Delsarte–Yudin bounds for 29 particles on the sphere S³ with the flat-topped repulsion exp(−(r/1.5)⁸)

N = 29 classical particles lie on the unit sphere in ℝ⁴, and r is the chord between two. The energy E sums exp(−(r/1.5)⁸) over all 406 pairs, and E₀ is its minimum. Particles may coincide.

Bounds are rounded outwards (lower ones down, upper ones up). Gaps and the slack on the trial come from the printed bounds.

Write exp(−(r/1.5)⁸) as f(t), with t = x·y = 1 − r²/2. The zonal polynomials of S³ are P₁ = t, P₂ = (4t² − 1)/3, P₃ = 2t³ − t, P₄ = (16t⁴ − 12t² + 1)/5, P₅ = (16t⁵ − 16t³ + 3t)/3, … By the addition theorem, each structure factor S_k = 1 + (2/29) Σ_pairs P_k(t) is a sum of squares. For h = Σ c_k P_k,
E = 420.5 c₀ − 14.5 h(1) + Σ_pairs (f − h) + 14.5 Σ_(k≥1) c_k S_k,
so E₀ ≥ 420.5 c₀ − 14.5 h(1) if h ≤ f and c₁, c₂, … ≥ 0. Numerically f = 0.512 + 0.750 P₁ − 0.0302 P₂ − 0.367 P₃ + 0.0347 P₄ + 0.157 P₅ − 0.0275 P₆ + … The negative P₂ term rules out h = f.

Linear programs find h, and interval arithmetic proves h ≤ f. The dual optimum (uncertified) gives a particle w partners at each contact point t, and its first negative S_k shows the least degree worth trying next.
degree | t (w) with w ≥ 0.01 | f(t) | lower bound | next S_k ≤ −0.002 (k ≤ 20) | seconds
1 | −0.391 (20.8), 1 (7.2) | 0.097, 1 | 132.90 | – | 0.03

The best of 300 descents puts the particles on 4 sites, to within r = 0.02: 1 site holding 8 and 3 sites holding 7. Pairs of sites lie at t = −0.346 (×3), −0.320 (×3). Its S_k start 0.018, 3.3, 13, 6.7, 3.9, 9.7. Its verified energy gives 132.90 ≤ E₀ ≤ 134.69. Random positions average 207.97, so the correlation energy (the amount that the upper bound saves) is 73.28. Relative to the correlation energy, the gap is 2.4% at degree 1.

A short certificate is exactly
h = 0.3503 + 0.649 P₁,
with h ≤ f proved on 9 subintervals. It has h(1) = 0.9993 against f(1) = 1, so E₀ ≥ 132.81. Its slack on the trial is 1.88. From unrounded values, S₁ supplies 9.2% of that. The table shares out the rest, assigning the trial's pairs to the nearest local minimum of f − h.
t | P₁ | f | h | pairs | share of slack
−0.391 | −0.391 | 0.0966 | 0.0965 | 315 | 87.4%
1 | 1 | 1.0000 | 0.9993 | 91 | 3.4%

The same h gives E₀ ≥ 0.17515N² − 0.49965N for every N.
N | lower | trial's sites × occupancy | upper
27 | 114.19 | 3×7 + 1×6 | 115.83
28 | 123.32 | 4×7 | 124.88
29 | 132.81 | 1×8 + 3×7 | 134.69
30 | 142.64 | 2×8 + 2×7 | 144.70
31 | 152.83 | 3×8 + 1×7 | 154.93

Must particles come close? If all pairs have r ≥ r₀, h ≤ f is only needed there, and degree 20 gives E ≥ 132.98 for r₀ = 0.05, E ≥ 133.23 for r₀ = 0.1 and E ≥ 136.02 for r₀ = 0.2. The last exceeds the upper bound, so every ground state has a pair with r < 0.2.